Spin conditions in density-matrix bounds: BeP, (7e, 8o)

The bond length is set to 2.09 Å. H is the Coulomb Hamiltonian of 7 electrons in the 8 natural orbitals of a CASSCF/cc-pVDZ solution, averaged equally over ⁴A₂ and ²A₂, with 6 inner orbitals (4 a₁, 1 b₁, 1 b₂) kept full. This finite model is defined by its integrals in double precision, and its lower bounds say nothing about the continuum.

Orbitals (C2v labels; main atomic weights; outer means beyond the valence shells):
1 (a₁): σ; P 3s 70%, Be 2s 12%
2 (a₁): σ on P; P 3p 66%, P 3s 21%
3 (a₁): σ on Be; Be 2s 63%, Be 2p 28%
4 (b₁), 5 (b₂): P 3pπ
6 (a₁): partly outer σ
7 (b₁), 8 (b₂): outer P dπ

The determinant Φ with occupations |22111000⟩ and unpaired spins up lies at −355.3113 hartree. E is H's lowest quartet eigenvalue, in millihartree (mEh) from there, and −E will be called the correlation energy. How much does each way of imposing the spin tighten the lower bound, and can the bounds order the quartet and the doublet of this H?

Energy bounds are rounded outwards (lower ones down, upper ones up). The gaps and percentages that follow come from the printed numbers.

⟨H⟩ is linear in the one- and two-electron density matrices (the moments), so its minimum under conditions that every state obeys is a lower bound, here certified in interval arithmetic. The minimizing moments are called the optimum. With annihilators a, occupations n = a†a and their total N, ⟨B†B⟩ ≥ 0 for any linear combination B of monomials aa (D), a†a† (Q) or a†a (G). For aaa (T1) or a†aa (T2), the three-electron terms cancel in ⟨B†B + BB†⟩ ≥ 0. T2′ is ⟨B†B + CC†⟩ ≥ 0, where C is of type a†aa and B adds single annihilators to it.

Full CI (352 ⁴A₂ functions) gives a state Ψ with the leading weights |22111000⟩ 0.960, |12111100⟩ 0.0048, |20111200⟩ 0.0048, |11121010⟩ 0.0038, |11112001⟩ 0.0038, |21101110⟩ 0.0034 and occupations 1.981, 1.956, 1.000, 1.000, 1.000, 0.026, 0.018, 0.018. Ψ proves E ≤ −47.173 and is numerically exact, so a lower bound's gap to that is its own slack. The lowest doublet (²A₂, led by |22111000⟩ 0.960, |20111200⟩ 0.0050) is at most −39.558, the lowest sextet (⁶A₂, led by |21111100⟩ 0.941, |12111100⟩ 0.031) is at most 338.1 and the lowest octet (⁸B₁, led by |11111101⟩ 1.00) is at most 894.1.

With only ⟨X(N − 7)⟩ = 0, for X = 1 or a†a, every spin is admitted. ⟨X(S_z − 3/2)⟩ = 0 admits every S ≥ 3/2. ⟨S²⟩ = 15/4 on spin-averaged moments admits mixtures, such as 5/8 doublet and 3/8 sextet (5/8×3/4 + 3/8×35/4 = 15/4). Those trial states give 5/8×(−39.558) + 3/8×338.1 ≈ 102.1, which is above E, so this mixture does no harm. One can also fix ⟨S²⟩ together with any S_z of the quartet. In the top component, S_z = 3/2, which is Ψ's and has 5 ↑ and 2 ↓ electrons, ⟨S₋S₊⟩ = 15/4 − 3/2×5/2 = 0, so ⟨XS₊⟩ = 0 as well.

Lower bounds on E, with gaps over the correlation energy (– was not run):
imposed | moments | DQG | DQG+T1 | DQG+T1+T2′ | seconds | ⟨S²⟩ at DQG
no spin | 352 | −75.3 (60%) | −64.06 (36%) | −48.730 (3.3%) | 0.2/0.3/2.0 | 3.20
S², averaged | 352 | −72.0 (53%) | −60.75 (29%) | −48.722 (3.3%) | 0.1/0.3/2.0 | 3.75
S_z = 3/2 alone | 876 | −53.15 (13%) | −49.40 (4.7%) | – | 0.7/1.4 | 3.76
S², S_z = 1/2 | 876 | −69.4 (47%) | −58.73 (24%) | – | 0.6/1.4 | 3.75
S², S_z = 3/2, S₊ | 876 | −52.75 (12%) | −49.35 (4.6%) | −47.252 (0.17%) | 1.1/2.2/12 | 3.75

The top component closes 78% of the averaged DQG gap. In a true quartet, the projection theorem gives that component's n↑, n↓ = n/2 ± 2/5 ⟨s·S⟩ for an orbital with occupation n and spin s. At the DQG optima (uncertified):
orbital | n↑, n↓ in Ψ | top component | averaged n | averaged ⟨s·S⟩ | implied n↑, n↓
1 | 0.995, 0.986 | 0.993, 0.983 | 1.965 | −0.003 | 0.981, 0.984
2 | 0.977, 0.979 | 0.978, 0.970 | 1.905 | 0.071 | 0.981, 0.924
3 | 0.998, 0.002 | 0.997, 0.003 | 1.001 | 1.267 | 1.007, −0.006
4 | 0.993, 0.007 | 0.990, 0.011 | 1.018 | 1.214 | 0.995, 0.023
5 | 0.993, 0.007 | 0.990, 0.011 | 1.018 | 1.214 | 0.995, 0.023
6 | 0.016, 0.010 | 0.019, 0.012 | 0.039 | −0.010 | 0.016, 0.024
7 | 0.014, 0.004 | 0.016, 0.005 | 0.028 | −0.002 | 0.013, 0.015
8 | 0.014, 0.004 | 0.016, 0.005 | 0.028 | −0.002 | 0.013, 0.015
No quartet has n₃↑ = 1.007 or n₃↓ = −0.006.

Even in the top component, the DQG optimum violates T1, for example on orbitals 1 [σ], 4, 5 [P 3pπ] and 7, 8 [outer P dπ]. Take B₁ = a₅↑a₄↑a₁↓ and B₂ = a₈↑a₇↑a₁↓ (braces are anticommutators).
rounded mean of | Ψ | DQG
{B₁†, B₁} = n₁↓n₄↑n₅↑ + (1−n₁↓)(1−n₄↑)(1−n₅↑) = 1 − n₁↓ − n₄↑ − n₅↑ + n₁↓n₄↑ + n₁↓n₅↑ + n₄↑n₅↑ | 0.9765 | 0.9774
{B₂†, B₂} = n₁↓n₇↑n₈↑ + (1−n₁↓)(1−n₇↑)(1−n₈↑) | 0.0073 | −0.0002
{B₁†, B₂} = [n₁↓ + (1−n₁↓)]a†₄↑a†₅↑a₈↑a₇↑ = a†₄↑a†₅↑a₈↑a₇↑ | 0.0334 | 0.0438
The last column's −0.0002 for B₂ is already impossible, and the cross term makes it worse. For B = B₁ − 14B₂, ⟨B†B + BB†⟩ = 0.9774 − 196×0.0002 − 28×0.0438 = −0.2882, against 1.4721 in Ψ. Alone, this 2×2 block gives E ≥ −52.73, closing 0.4% of the gap.

There too, the DQG optimum violates T2, for example on orbitals 1 [σ], 4, 5 [P 3pπ], 6 [partly outer σ] and 7, 8 [outer P dπ]. Take B₁ = a†₇↑a₅↑a₁↓, B₂ = a†₄↑a₈↑a₆↓ and B₃ = a†₄↑a₈↑a₁↓, with {B₁†, B₂} = 0.
rounded mean of | Ψ | DQG
{B₁†, B₁} = n₁↓n₅↑(1−n₇↑) + (1−n₁↓)(1−n₅↑)n₇↑ = n₇↑ + n₁↓n₅↑ − n₁↓n₇↑ − n₅↑n₇↑ | 0.9721 | 0.9754
{B₂†, B₂} = (1−n₄↑)n₆↓n₈↑ + n₄↑(1−n₆↓)(1−n₈↑) | 0.9734 | 0.9705
{B₃†, B₃} = n₁↓(1−n₄↑)n₈↑ + (1−n₁↓)n₄↑(1−n₈↑) | 0.0097 | 0.0029
{B₁†, B₃} = −[n₁↓ + (1−n₁↓)]a†₄↑a†₅↑a₈↑a₇↑ = −a†₄↑a†₅↑a₈↑a₇↑ | −0.0334 | −0.0438
{B₂†, B₃} = [(1−n₄↑)n₈↑ − n₄↑(1−n₈↑)]a†₆↓a₁↓ = −(n₄↑ − n₈↑)a†₆↓a₁↓ | −0.0353 | −0.0427
For B = B₁ + B₂ + 18B₃, the last column gives ⟨B†B + BB†⟩ = 0.9754 + 0.9705 + 324×0.0029 − 36×0.0438 − 36×0.0427 = −0.2285, against 2.6151 in Ψ. Alone, this 3×3 block gains next to nothing.

With averaged moments, the DQG optimum violates T1, for example on orbitals 1 [σ], 2 [σ on P] and 6 [partly outer σ]. For B = a₆↑a₂↑a₁↑, {B†, B} = n₁↑n₂↑n₆↑ + (1−n₁↑)(1−n₂↑)(1−n₆↑) = 1 − n₁↑ − n₂↑ − n₆↑ + n₁↑n₂↑ + n₁↑n₆↑ + n₂↑n₆↑ has the mean 0.003 in the averaged Ψ, but −0.004 in that optimum.

The doublet is bounded with averaged moments and ⟨S²⟩ = 3/4. With the top component's bounds and the two trial energies, that encloses its height above the quartet.
conditions | doublet ≥ | at least | at most
DQG | −68.8 | −68.8 − (−47.173) = −21.627 | −39.558 − (−52.75) = 13.192
DQG+T1 | −57.33 | −57.33 − (−47.173) = −10.157 | −39.558 − (−49.35) = 9.792
DQG+T1+T2′ | −40.969 | −40.969 − (−47.173) = 6.204 | −39.558 − (−47.252) = 7.694
DQG+T1+T2′ proves that the quartet is the lower of the two in these orbitals, and the last rung pins the splitting to a width of 1.490, or 20% of the trial energies' difference.